From density inequalities to an energy bound: Ac⁵⁶⁺

Ac⁵⁶⁺ (arsenic-like actinium) has 33 electrons and a fixed nucleus, with H = Σᵢ(−½∇ᵢ² − 89/rᵢ) + W (continuum, nonrelativistic, atomic units), where W sums 1/rᵢⱼ over 528 pairs. A state with density ρ has kinetic energy T ≥ K∫ρ^(5/3) with K = 2.235 (Lieb–Thirring, with Frank, Hundertmark, Jex and Nam's constant), and ⟨W⟩ ≥ D(ρ) − C∫ρ^(4/3) with C = 1.68 (Lieb–Oxford), where D is the Hartree energy. Use them to bound Ac⁵⁶⁺'s lowest energy E.

Bounds are rounded outwards (lower ones down, upper ones up). Gaps and percentages come from the printed numbers.

The Hartree–Fock determinant [Ar] 3d¹⁰ 4s² 4p³ ⁴S° gives E ≤ −21251. It has T = 21252 against K∫ρ^(5/3) = 15715, and a repulsion 287 below its Hartree energy against the allowance C∫ρ^(4/3) = 619 (ρ spherically averaged). So Lieb–Thirring gives away 5537, or 26% of T, and Lieb–Oxford 332.

Without W, Lieb–Thirring gives E ≥ −1.471 × 89² × 33^(1/3) ≥ −37374, where the exact shells give −89²(2/2 + 8/8 + 18/18 + 5/32) ≥ −25001. To keep W, use D(ρ) ≥ ∫Vρ − D(σ), which drops D(ρ − σ) ≥ 0. Here σ is a sum of Gaussians of charges q and radii a, with the potential V = Σq erf(r/a)/r. Then E ≥ 33μ − D(σ) + ∫min[Kρ^(5/3) − Cρ^(4/3) − (89/r − V + μ)ρ], minimized over ρ at each point. With (q, a) = (0.37, 0.0031), (2.4, 0.015), (8, 0.046), (22.2, 0.12) and μ = −190, E ≥ −32798. That is still 7797 below the bare shells.

Instead, apply Lieb–Thirring only to a share ε of T, just to tame the concave term, and keep the rest exact. As f(ρ) = εKρ^(5/3) − Cρ^(4/3) ≥ −C²ρ/(4εK), that costs about εT + 33C²/(4εK) = 21252ε + 10.4/ε, which suggests ε ≈ 0.022. The full bound is best at ε = 0.022, which leaves 33 electrons in h = −0.489∇² − 89/r + V − C²/(0.088K), a shift of about 14.4. Then (q, a) = (1.2, 0.0098), (5.7, 0.039), (18.9, 0.12), (7.1, 0.26) gives D(σ) ≤ 3763.2 (the unrounded sum of self-energies near 58.6, 332, 1188, 77.3 and cross terms near 192, 213, 36.9, 963, 174, 529) and, per electron, the lower bounds 1s² −3623.4, 2s² −725.6, 2p⁶ −704.8, 3s² −269.3, 3p⁶ −259.8, 3d¹⁰ −242.6, 4s² −142.7, 4p³ −138.4, so E ≥ −18150.8 − 3763.2 ≥ −21914.

A better line under f is a tangent to its convex envelope g, taken at the local value of σ: f(ρ) ≥ g(σ) + g′(σ)(ρ − σ). For ε = 0.029, g = f above ρ = (C/(2εK))³ = 2177, where the determinant has about 8.9 electrons. Now h = −0.4855∇² − 89/r + V + g′(σ), with (q, a) = (0.18, 0.0051), (1.3, 0.012), (5.7, 0.041), (18.8, 0.12), (7.1, 0.26). The tables give its terms at a few radii (adding V's parts as rounded), and then its filled levels beside the unscreened ones.

r | σ | V | g′(σ)
0.01 | 88700 | 18 + 99 + 154 + 176 + 31 = 478 | 115
0.02 | 22100 | 9 + 64 + 145 + 175 + 31 = 424 | 22.2
0.05 | 5070 | 4 + 26 + 104 + 167 + 30 = 331 | −6.60
0.1 | 1080 | 2 + 13 + 57 + 143 + 29 = 244 | −10.9
0.2 | 162 | 0.9 + 6.5 + 28.5 + 92.3 + 25.7 = 153.9 | −10.9
0.5 | 1.8 | 0.4 + 2.6 + 11.4 + 37.6 + 14.1 = 66.1 | −10.9
1 | under 0.001 | 0.2 + 1.3 + 5.7 + 18.8 + 7.1 = 33.1 | −10.9

subshell | electrons | −89²/(1.942n²) | determinant's orbital energy | level ≥
1s | 2 | −4079 | −3586 | −3547.0
2s | 2 | −1020 | −718 | −715.9
2p | 6 | −1020 | −697 | −697.8
3s | 2 | −453 | −261 | −264.6
3p | 6 | −453 | −251 | −255.8
3d | 10 | −453 | −233 | −239.6
4s | 2 | −255 | −130 | −138.8
4p | 3 | −255 | −126 | −134.8

With D(σ) ≤ 3830.3 (the unrounded sum of self-energies near 2.53, 56.2, 316, 1175, 77.3 and cross terms near 20.3, 28.0, 31.8, 5.55, 196, 229, 40.0, 954, 173, 526) and ∫[σg′(σ) − g(σ)] ≤ 139.7, E ≥ −17854.6 − 3830.3 − 139.7 ≥ −21825. Other shares, with σ refitted, give:

ε | constant shift: E ≥ | tangent: E ≥ | gain
0.007 | −22604 | −22603 | 1
0.01 | −22221 | −22216 | 5
0.06 | −22479 | −21944 | 535
0.1 | −23401 | −22174 | 1227

Evaluating each step in the determinant splits the gap (uncertified):

step | constant, ε = 0.022 | tangent, ε = 0.029
Lieb–Oxford | 332.0 | 332.0
Lieb–Thirring on εT | 121.8 | 160.6
replacing f by a line | 200.6 | 73.4
D(ρ − σ) | 0.3 | 0.7
the rest (orbital relaxation, mesh and rounding) | 8.3 | 7.3

The pointwise, constant and tangent bounds miss the determinant by 54%, 3.1% and 2.7% of its energy. In the last, Lieb–Oxford causes 58% of the gap. The bound −21825 closes 85% of the bare shells' gap. Onsager's smearing, which needs no share of T, gives the best bound, E ≥ −21521. The pointwise, constant and tangent bounds took 0.5, 1 and 8 seconds, but the constant one started from the σ of Onsager's bound, which took 5.